Handy–Bessis bounds for a linear rotor in the potential 8 cos θ + 40 cos⁶θ, with M = 3

A linear rigid rotor at an angle θ to a field has H = J² + V, with V = 8 cos θ + 40 cos⁶θ, in units of its rotational constant. Its angular momentum about the field is M = 3, and J is not truncated. Bound the lowest level of this sector, E₀.

Bounds, including derived ones, are rounded outwards (lower ones down, upper ones up). Widths and widening factors come from the printed numbers.

Let z = cos θ, with a prime for d/dz. The lowest state has no node, so μₜ = ∫zᵗ Gψ dz, with G = (1 − z²)^(3/2), are the moments of a positive measure. For a test function Gh, (H − E)Gh = GR with
  R = (z² − 1)h″ + 8zh′ + (40z⁶ + 8z + 12 − E)h.
At E = E₀, ∫GRψ dz = 0. Taking h = zᵗ gives
  40μₜ₊₆ + 8μₜ₊₁ + [(t + 3)(t + 4) − E]μₜ − t(t − 1)μₜ₋₂ = 0
With μ₀ = 1, in terms of E, μ₁, μ₂, μ₃ and μ₄,
  μ₆ = −0.3 + 0.025E − 0.2μ₁
  μ₇ = −0.5μ₁ + 0.025Eμ₁ − 0.2μ₂
  μ₈ = 0.05 − 0.75μ₂ + 0.025Eμ₂ − 0.2μ₃
  μ₉ = 0.15μ₁ − 1.05μ₃ + 0.025Eμ₃ − 0.2μ₄

Their Hankel matrix must be positive, also when weighted by 1 − z². For instance,
  μ₄μ₆ − μ₅² = −0.3μ₄ + 0.025Eμ₄ − 0.2μ₁μ₄ − μ₅² ≥ 0
  μ₆μ₈ − μ₇² = (−24 + 2E − 16μ₁ + 360μ₂ − 42Eμ₂ + E²μ₂ + 96μ₃ − 8Eμ₃ − 400μ₁² + 40Eμ₁² − E²μ₁² − 80μ₁μ₂ + 8Eμ₁μ₂ + 64μ₁μ₃ − 64μ₂²)/1600 ≥ 0
Where that fails, some h has R > 0, which the integral above forbids at E₀. At E = 11,
  h = z² − 10z + 11.6
  h′ = 2z − 10
  h″ = 2
  R = 40z⁸ − 400z⁷ + 464z⁶ + 8z³ − 61z² + 2.8z + 9.6
R is positive for −1 < z < 1, with minimum 0.55 at z ≈ −0.430. As h > 0 too, the local energy E + R/h exceeds E, and E₀ > 11 (Barta).
At E = 11.6,
  h = −z⁶ + 20z⁵ − 20z⁴ + 4z³ + 8z² − 36z + 42
  h′ = −6z⁵ + 100z⁴ − 80z³ + 12z² + 16z − 36
  h″ = −30z⁴ + 400z³ − 240z² + 24z + 16
  R = −40z¹² + 800z¹¹ − 800z¹⁰ + 160z⁹ + 320z⁸ − 1448z⁷ + 1761.6z⁶ + 1048z⁵ − 826z⁴ − 214.4z³ + 99.2z² + 9.6z + 0.8
R is positive for −1 < z < 1, with minimum 0.58 at z ≈ −0.0437. Also h > 0, so E₀ > 11.6.
At E = 15,
  h = z² + 0.3z − 1
  h′ = 2z + 0.3
  h″ = 2
  R = 40z⁸ + 12z⁷ − 40z⁶ + 8z³ + 17.4z² − 6.5z + 1
R is positive for −1 < z < 1, with minimum 0.44 at z ≈ 0.168. Here h changes sign at z ≈ 0.861. Kept only where h < 0, so that hR < 0, the test function is a trial state of energy below E, so E₀ < 15.
At E = 11.77,
  h = z⁶ − z⁵ + z⁴ − 0.3z³ − 0.3z² + 2.1z − 2.42
  h′ = 6z⁵ − 5z⁴ + 4z³ − 0.9z² − 0.6z + 2.1
  h″ = 30z⁴ − 20z³ + 12z² − 1.8z − 0.6
  R = 40z¹² − 40z¹¹ + 40z¹⁰ − 12z⁹ − 12z⁸ + 92z⁷ − 26.57z⁶ − 52.23z⁵ + 11.83z⁴ + 8.531z³ − 0.669z² − 0.277z + 0.0434
R is positive for −1 < z < 1, with minimum 0.016 at z ≈ 0.128. Here h changes sign at z ≈ 0.985, so E₀ < 11.77.
The table has the best bounds found as more moments are used, each with an exactly checked h. Diagonalization guides the search for E. The interval's width is relative to the first excitation energy in this sector, E₁ − E₀ ≈ 9.80.

moments up to | matrix size | E₀ | width | seconds
z⁶ | 4 | [8.6, 60.3] | 5.3 | 0.02
z⁸ | 5 | [11.24, 14.4] | 0.32 | 0.03
z¹⁰ | 6 | [11.43, 12.08] | 0.066 | 0.03
z¹² | 7 | [11.64, 11.755] | 0.012 | 0.03
z¹⁴ | 8 | [11.703, 11.741] | 0.0039 | 0.05
z¹⁶ | 9 | [11.7258, 11.7281] | 2.3×10⁻⁴ | 0.05
z²⁰ | 11 | [11.726630, 11.726729] | 1.0×10⁻⁵ | 0.08
z²⁴ | 13 | [11.7266790, 11.7266810] | 2.0×10⁻⁷ | 0.1

With moments up to z¹⁰: leaving out the matrix weighted by 1 − z² widens the interval to [11.25, 12.08], by a factor of 1.3.

Perturbation theory about the free rotor multiplies its lowest state by 1 + h₁ + h₂ + …, with
  h₁ = (−429z − 100z² − 150z⁴ − 220z⁶)/429
Its partial sums, of the terms as rounded, compare with the best bounds on E₀ as follows.

order | energy term | sum | (sum − nearer bound)/(E₁ − E₀)
0 and 1 | 5348/429 ≈ 12.46620 | 12.46620 | 0.075
2 | ≈ −0.99427 | 11.47193 | −0.026
3 | ≈ 0.34741 | 11.81934 | 0.0095
4 | ≈ −0.12732 | 11.69202 | −0.0035
5 | ≈ 0.04723 | 11.73925 | 0.0013
6 | ≈ −0.01628 | 11.72297 | −3.8×10⁻⁴

Let E* be the lowest level for M = 4. With test functions (1 − z²)² h,
  R = (z² − 1)h″ + 10zh′ + (40z⁶ + 8z + 20 − E)h
  40μₜ₊₆ + 8μₜ₊₁ + [(t + 4)(t + 5) − E]μₜ − t(t − 1)μₜ₋₂ = 0
  μ₆ = −0.5 + 0.025E − 0.2μ₁
  μ₇ = −0.75μ₁ + 0.025Eμ₁ − 0.2μ₂
  μ₈ = 0.05 − 1.05μ₂ + 0.025Eμ₂ − 0.2μ₃
At E = 19.4,
  h = z² − 4z + 5.2
  h′ = 2z − 4
  h″ = 2
  R = 40z⁸ − 160z⁷ + 208z⁶ + 8z³ − 9.4z² − 0.8z + 1.12
R is positive for −1 < z < 1, with minimum 0.32 at z ≈ 0.346. Also h > 0, so E* > 19.4.
At E = 20.2,
  h = z⁴ − 0.3z³ + z − 1.4
  h′ = 4z³ − 0.9z² + 1
  h″ = 12z² − 1.8z
  R = 40z¹⁰ − 12z⁹ + 40z⁷ − 56z⁶ + 8z⁵ + 49.4z⁴ − 10.74z³ − 4z² + 0.4z + 0.28
R is positive for −1 < z < 1, with minimum 0.14 at z ≈ 0.293. Here h changes sign at z ≈ 0.919, so E* < 20.2.
Moments up to z²⁴ put E* in [19.75993085, 19.75993149], and E* − E₀ in [8.03324985, 8.03325249].